Rydberg blockade on a ring of 17, at detuning Δ = 2

17 atoms are numbered around a ring, and atoms up to three places apart are blockaded. No such pair may be doubly excited. In units of half the Rabi frequency, H = −Σ σˣᵢ − Δk on the allowed configurations, where k counts excited atoms and Δ = 2. Bound the lowest energy E₀.

Bounds, including those on Hψ/ψ, ⟨k⟩ and the cliques' levels, are rounded outwards (lower ones down, upper ones up). Widths come from the printed bounds.

Keeping the blockade only inside the cliques {1,15,16,17}, {2,3,4,5}, {6,7,8,9}, {10,11,12,13}, {14} enlarges the space, which can only lower the energy. Each clique is then a superatom whose drive grows as √size, with lowest level −(2 + √(4 + 4×4))/2 > −3.237 and −(2 + √(4 + 4×1))/2 > −2.415, so E₀ ≥ −4×3.237 − 2.415 = −15.363.

Off-diagonal elements are ≤ 0, so E₀ ≥ min Hψ/ψ for any ψ > 0 (Barta). The N(k) configurations with k excitations leave at most F(k) atoms free to be excited. Take ψ = 0.77ᵏ. Then Hψ/ψ (last column) is lowest for an excited set that leaves the most free:
k | N | such a set | its free atoms | F | −k/0.77 − 2k − 0.77F ≥
0 | 1 | {} | {1…17} | 17 | −13.09
1 | 17 | {1} | {5…14} | 10 | −11
2 | 85 | {1,5} | {9…14} | 6 | −11.22
3 | 119 | {1,5,9} | {13,14} | 2 | −11.44
4 | 17 | {1,5,9,13} | {} | 0 | −13.2
So this ψ gives E₀ ≥ −13.20. From above, ψ = 0.75ᵏ weights the rows by N×0.5625ᵏ ≈ 1, 9.56, 26.9, 21.2, 1.70. The unrounded weights give ⟨k⟩ ≥ 2.21579, so E₀ ≤ −(2 + 2/0.75)⟨k⟩ ≤ −10.34.

Now let ψ be any function of k. Barta gives E₀ ≥ −11.65 if every ratio r(k) = ψ(k+1)/ψ(k) has F(k)r(k) ≤ 11.65 − 2k − k/r(k−1). Rounding each down:
  r(0) = 11.65/17 → 0.6852
  r(1) = (11.65 − 2 − 1/0.6852)/10 → 0.819
  r(2) = (11.65 − 4 − 2/0.819)/6 → 0.8679
  r(3) = (11.65 − 6 − 3/0.8679)/2 → 1.0966
and finally 11.65 − 8 − 4/1.0966 ≈ 0.0024 ≥ 0. This is a tridiagonal eigenproblem with squared off-diagonals (k+1)F(k) = 17, 20, 18, 8. Rayleigh's upper bound replaces F(k) by its mean (k+1)N(k+1)/N(k), giving 17, 2²×85/17 ≈ 20.0, 3²×119/85 ≈ 12.6, 4²×17/119 ≈ 2.29.

Barta's and Rayleigh's bounds, each optimized separately, with parameters counted after symmetry and widths relative to the 2.7315 that driving provably gains below −8:
  ψ(k), from the two tridiagonal eigenvalues (4 parameters): [−11.6492, −10.4720], 43%
  × a factor per free atom (5 parameters): [−11.1422, −10.6343], 19%
  × pair factors at distance 2 in the blockade graph (7 parameters): [−10.8879, −10.6954], 7.0%
  eigenvector (all 239 configurations): [−10.7316, −10.7315]

Elsewhere ψ(k) gives [−3.25, −3.21] at Δ = −4, [−7.16, −6.72] at Δ = 0 and [−80.41, −80.11] at Δ = 20. For large Δ the ends approach −4Δ − 8/Δ and −4Δ − 2.29/Δ.